Five neutrons in the 0h11/2 shell with a Gaussian force: bounds on the lowest I = 15/2 level

Five neutrons occupy one j = 11/2 orbit, a finite basis of 12 states, as in the simplest model of ¹²⁵Sn on a ¹²⁰Sn core. In MeV,
H = −2 n₀ − 1.35 n₂ − 0.81 n₄ − 0.58 n₆ − 0.51 n₈ − 0.54 n₁₀,
where n_J counts the pairs of angular momentum J = 0, 2, …, 10. The pair energies come, scaled and rounded, from an attraction ∝ exp(−r²/μ²) that is the same in all partial waves, with μ = 1 in units of the oscillator length. Bound E, the lowest of the five levels with total spin I = 15/2.

Bounds are rounded outwards (lower ones down, upper ones up), and the certificate's collected terms down. Gaps and percentages come from the printed numbers.

⟨H⟩ depends only on the mean n_J ≥ 0, so minimizing it under any conditions that every state obeys bounds E from below. There are 5·4/2 = 10 pairs, so E ≥ 10·(−2) = −20. Written as a sum over pairs, I² fixes X = 6 n₂ + 20 n₄ + 42 n₆ + 72 n₈ + 110 n₁₀ at I(I + 1) + 5·3·j(j + 1) = 255/4 + 2145/4 = 600. These sum rules give −12.037, at n₀ = 50/11 and n₁₀ = 60/11.

The square of the rank-k multipole operator (k = 2, …, 11) can't be negative. Recoupled into pairs, it is G_k = 5 + 2 Σ R_k(J) n_J ≥ 0, with R_k(J) = −12{11/2 11/2 J; 11/2 11/2 k} (a 6j symbol). With v particles unpaired (the seniority), the quasi-spin Casimir gives n₀ = (5 − v)(9 − v)/24. The levels divide into 2 with v = 3 and 3 with v = 5, so n₀ ≤ 1/2.

Of these 11 inequalities the minimum violates six. Each step imposes the violated one that raises the bound most. Only the closest runners-up are named, and bounds come from the unrounded minima.
1. G₃ = 5 − (6006 n₀ + 3198 n₂ − 1058 n₄ − 2730 n₆ + 294 n₈ + 2574 n₁₀)/3003 is −8.77 there. Imposing G₃ ≥ 0 gives E ≥ −8.979, at n₀ ≈ 2.35, n₆ ≈ 3.55 and n₁₀ ≈ 4.10. In its place, G₁₁ (which was −4.1) would give −9.067, n₀ ≤ 1/2 would give −9.596 and G₅ (which was −7.7) would give −9.769.
2. Imposing n₀ ≤ 1/2 gives E ≥ −8.301, at n₀ = 1/2, n₂ ≈ 2.549, n₆ ≈ 2.645 and n₁₀ ≈ 4.305. In its place, G₅ (which was −4.8) would give −8.513 and G₉ (which was −2.5) would give −8.719.
3. G₅ = 5 − (14586 n₀ − 102 n₂ − 5695 n₄ + 4953 n₆ − 2445 n₈ + 4851 n₁₀)/7293 is −0.62 there. Imposing G₅ ≥ 0 gives E ≥ −8.263, at n₀ = 1/2, n₂ ≈ 2.35, n₄ ≈ 0.524, n₆ ≈ 2.26 and n₁₀ ≈ 4.37.
Now all 11 hold. For a certificate, subtract the conditions with rounded multipliers, collect terms, and give all 10 pairs the lowest coefficient:
H ≥ H − 0.272 G₃ − 0.226 (1/2 − n₀) − 0.0615 G₅ − 0.00765 (X − 600)
≥ 2.80950 − 1.10700 n₀ − 1.10710 n₂ − 1.10686 n₄ − 1.10681 n₆ − 1.05479 n₈ − 1.10745 n₁₀
≥ 2.80950 − 10·1.10745 ≥ −8.265. The unrounded certificate, which isn't printed, proves the stronger −8.263.
Leaving out one group at a time, the linear program falls to −9.596 without the odd-rank G_k and to −8.513 without seniority, and can spare the even-rank G_k.

Trial states in this sector bound E from above. One of greatest G₂, with n_J ≈ 0.48, 1.12, 2.02, 1.33, 1.56, 3.50, gives E ≤ −7.555. The best I = 15/2 vector in 26 determinants (4 ms), with n_J ≈ 0.50, 1.24, 1.68, 1.51, 1.64, 3.43, gives E ≤ −7.598. The best vector's excess of 0.667 MeV over −8.265 comes from the certificate's terms (multiplier times value in the unrounded state), led by 0.272·1.54 for G₃ (63%), 0.0615·2.57 for G₅ (24%) and 0.05266·1.64 for n₈ (13%).

For O of the form a†a†a† (T1) or a†a†a (T2), the three-body terms of O†O + OO† ≥ 0 cancel, which leaves 28 matrix conditions on the n_J, of size ≤ 6. Step 3 violates 16, above all T2 at rank 5/2. That one implies −118 n₀ − 13 n₂ + 139 n₄ + 19 n₆ + 118 n₈ − 73 n₁₀ ≥ 0, where step 3 has −293, and this cut alone gives −8.083. With all 28, a minimum (uncertified) has n_J ≈ 0.50, 1.72, 1.26, 1.33, 1.63, 3.56.
conditions | E ≥ | gap | time
sum rules | −12.037 | 447% | <1 ms
linear program | −8.263 | 67% | <1 ms
+ T1 | −8.162 | 57% | 10 ms
+ T2 | −7.868 | 27% | 30 ms
Gaps to the upper bound are shares of the 0.993 MeV of binding below −6.605, the mean energy of all states. So −7.868 ≤ E ≤ −7.598 MeV, with the lower bound from the T2 row, whose own certificate isn't printed.

Nearby spins have these numbers of levels, two lower bounds and upper bound.
I | levels | linear program | + T1, T2 | E ≤
7/2 | 4 | −8.630 | −8.204 | −7.840
9/2 | 4 | −8.561 | −8.150 | −8.046
11/2 | 5 | −8.665 | −8.445 | −8.216
13/2 | 4 | −8.377 | −7.988 | −7.493
15/2 | 5 | −8.263 | −7.868 | −7.598
17/2 | 4 | −8.133 | −7.733 | −7.073
19/2 | 4 | −7.987 | −7.583 | −7.160
21/2 | 3 | −7.827 | −7.416 | −6.811
The ground state lies at or below −8.216. Run on all 17 possible spins, listed or not, the linear program leaves I ≤ 15/2 for it, the least bound among the rest being −8.133 at I = 17/2. Adding T1 and T2 leaves I = 3/2, 5/2 or 11/2, the least bound among the rest being −8.204 at I = 7/2.